Temple–Kato bounds from the top down for a quadratic-plus-quartic potential in four dimensions

(a) A particle in four dimensions has H = −∇² + V with V = r⁴/2 − r²/4 (ħ²/2m = 1). E₀ < E₁ < … are its levels with angular momentum ℓ = 2. Starting from a crude lower bound on E₂, enclose E₁ and then E₀.
(b) As in (a), with V = r⁴/2 − r²/2.

Bounds are rounded outwards (lower ones down, upper ones up), and energy variances are rounded up. Gaps and percentages come from the rounded numbers as printed.

(a) Writing ψ = r²Yf(r), with Y a spherical harmonic, makes f a radial function in 8 dimensions, with ∇²f = f″ + 7f′/r and weight r⁷.

The harmonic potential V₀ = 4r² has levels eₙ = 2(4n + 8). Since
  V − V₀ + 289/32 = r⁴/2 − 17r²/4 + 289/32 = (1/2)(r² − 17/4)² ≥ 0
min–max gives E₂ ≥ 32 − 289/32 = 735/32 > 68/3.

Write η for a state's mean energy and σ² for its variance. For χ = (r² − 12/5)φ with φ = e^(−r²), (H − 18)χ = (r⁶/2 − 109r⁴/20 + 81r²/5 − 56/5)φ. Averaging over the normalized φ², ⟨rⁿ⁺²⟩/⟨rⁿ⟩ = (n + 8)/4, so ⟨r²⟩ = 2, ⟨r⁴⟩ = 5, ⟨r⁶⟩ = 15, ⟨r⁸⟩ = 105/2, ⟨r¹⁰⟩ = 210 and ⟨r¹²⟩ = 945. Then
  ‖χ‖² = ⟨r⁴ − 24r²/5 + 144/25⟩ = 5 − 48/5 + 144/25 = 29/25
  (χ, (H − 18)χ) = ⟨r⁸/2 − 133r⁶/20 + 732r⁴/25 − 1252r²/25 + 672/25⟩ = 105/4 − 399/4 + 732/5 − 2504/25 + 672/25 = −19/50
  ‖(H − 18)χ‖² = ⟨r¹²/4 − 109r¹⁰/20 + 18361r⁸/400 − 9389r⁶/50 + 9613r⁴/25 − 9072r²/25 + 3136/25⟩ = 945/4 − 2289/2 + 385581/160 − 28167/10 + 9613/5 − 18144/25 + 3136/25 = 5769/800
so η₁ = 18 + (−19/50)/(29/25) = 1025/58 and σ₁² = (5769/800)/(29/25) − (19/58)² < 6.11. As (H − E₁)(H − 68/3) ≥ 0, E₁ ≥ 1025/58 − 6.11/(68/3 − 1025/58) > 16.449.

Now E₁ ≥ 49/3 serves in Temple's inequality for the lowest level. For f = φ = e^(−7r²/8), (H − 14)f = (r⁴/2 − 53r²/16)φ. Averaging over the normalized φ², ⟨rⁿ⁺²⟩/⟨rⁿ⟩ = 2(n + 8)/7, so ⟨r²⟩ = 16/7, ⟨r⁴⟩ = 320/49, ⟨r⁶⟩ = 7680/343 and ⟨r⁸⟩ = 30720/343. Then
  (f, (H − 14)f) = ⟨r⁴/2 − 53r²/16⟩ = 160/49 − 53/7 = −211/49
  ‖(H − 14)f‖² = ⟨r⁸/4 − 53r⁶/16 + 2809r⁴/256⟩ = 7680/343 − 25440/343 + 14045/196 = 27275/1372
so η = 14 − 211/49 = 475/49 and σ² = 27275/1372 − (211/49)² < 1.34. Thus E₀ ≥ 475/49 − 1.34/(49/3 − 475/49) > 9.492.

Since E₀ ≤ 475/49, also (H − 475/49)(H − E₁) ≥ 0, and χ gives Kato's E₁ ≤ 1025/58 + 6.11/(1025/58 − 475/49) < 18.439.

So 9.492 ≤ E₀ ≤ 9.694, a gap of 2.1% of the height above the bottom of the well (9.62). Numerically (uncertified) E₀ ≈ 9.5912. On the same scale the lower bound misses it by 1.0%, and the upper by 1.1%. The interval 16.449 ≤ E₁ ≤ 18.439, around the numerical 17.5355, is 25% of the numerical spacing.

(b) The harmonic potential V₀ = 4r² has levels eₙ = 2(4n + 8). Since
  V − V₀ + 81/8 = r⁴/2 − 9r²/2 + 81/8 = (1/2)(r² − 9/2)² ≥ 0
min–max gives E₂ ≥ 32 − 81/8 = 175/8.

For χ = (r² − 7/3)φ with φ = e^(−r²), (H − 17)χ = (r⁶/2 − 17r⁴/3 + 35r²/2 − 41/3)φ. Averaging over the normalized φ², ⟨rⁿ⁺²⟩/⟨rⁿ⟩ = (n + 8)/4, so ⟨r²⟩ = 2, ⟨r⁴⟩ = 5, ⟨r⁶⟩ = 15, ⟨r⁸⟩ = 105/2, ⟨r¹⁰⟩ = 210 and ⟨r¹²⟩ = 945. Then
  ‖χ‖² = ⟨r⁴ − 14r²/3 + 49/9⟩ = 5 − 28/3 + 49/9 = 10/9
  (χ, (H − 17)χ) = ⟨r⁸/2 − 41r⁶/6 + 553r⁴/18 − 109r²/2 + 287/9⟩ = 105/4 − 205/2 + 2765/18 − 109 + 287/9 = 1/4
  ‖(H − 17)χ‖² = ⟨r¹²/4 − 17r¹⁰/3 + 893r⁸/18 − 212r⁶ + 16601r⁴/36 − 1435r²/3 + 1681/9⟩ = 945/4 − 1190 + 31255/12 − 3180 + 83005/36 − 2870/3 + 1681/9 = 239/36
so η₁ = 17 + (1/4)/(10/9) = 689/40 and σ₁² = (239/36)/(10/9) − (9/40)² = 9479/1600. As (H − E₁)(H − 175/8) ≥ 0, E₁ ≥ 689/40 − (9479/1600)/(175/8 − 689/40) = 23735/1488 > 15.950.

Now E₁ ≥ 63/4 serves in Temple's inequality for the lowest level. For f = (1 + r²/2)φ with φ = e^(−r²), (H − 9)f = (r⁶/4 − 7r⁴/4 + 3r² − 1)φ. With the same moments,
  ‖f‖² = ⟨r⁴/4 + r² + 1⟩ = 5/4 + 2 + 1 = 17/4
  (f, (H − 9)f) = ⟨r⁸/8 − 5r⁶/8 − r⁴/4 + 5r²/2 − 1⟩ = 105/16 − 75/8 − 5/4 + 5 − 1 = −1/16
  ‖(H − 9)f‖² = ⟨r¹²/16 − 7r¹⁰/8 + 73r⁸/16 − 11r⁶ + 25r⁴/2 − 6r² + 1⟩ = 945/16 − 735/4 + 7665/32 − 165 + 125/2 − 12 + 1 = 43/32
so η = 9 + (−1/16)/(17/4) = 611/68 and σ² = (43/32)/(17/4) − (1/68)² = 1461/4624. Thus E₀ ≥ 611/68 − (1461/4624)/(63/4 − 611/68) = 16447/1840 > 8.938.

Since E₀ ≤ 611/68, also (H − 611/68)(H − E₁) ≥ 0, and χ gives Kato's E₁ ≤ 689/40 + (9479/1600)/(689/40 − 611/68) < 17.945.

So 8.938 ≤ E₀ ≤ 8.986, a gap of 0.53% of the height above the bottom of the well (9.09). Numerically (uncertified) E₀ ≈ 8.9696. On the same scale the lower bound misses it by 0.35%, and the upper by 0.18%. The interval 15.950 ≤ E₁ ≤ 17.945, around the numerical 16.7759, is 26% of the numerical spacing.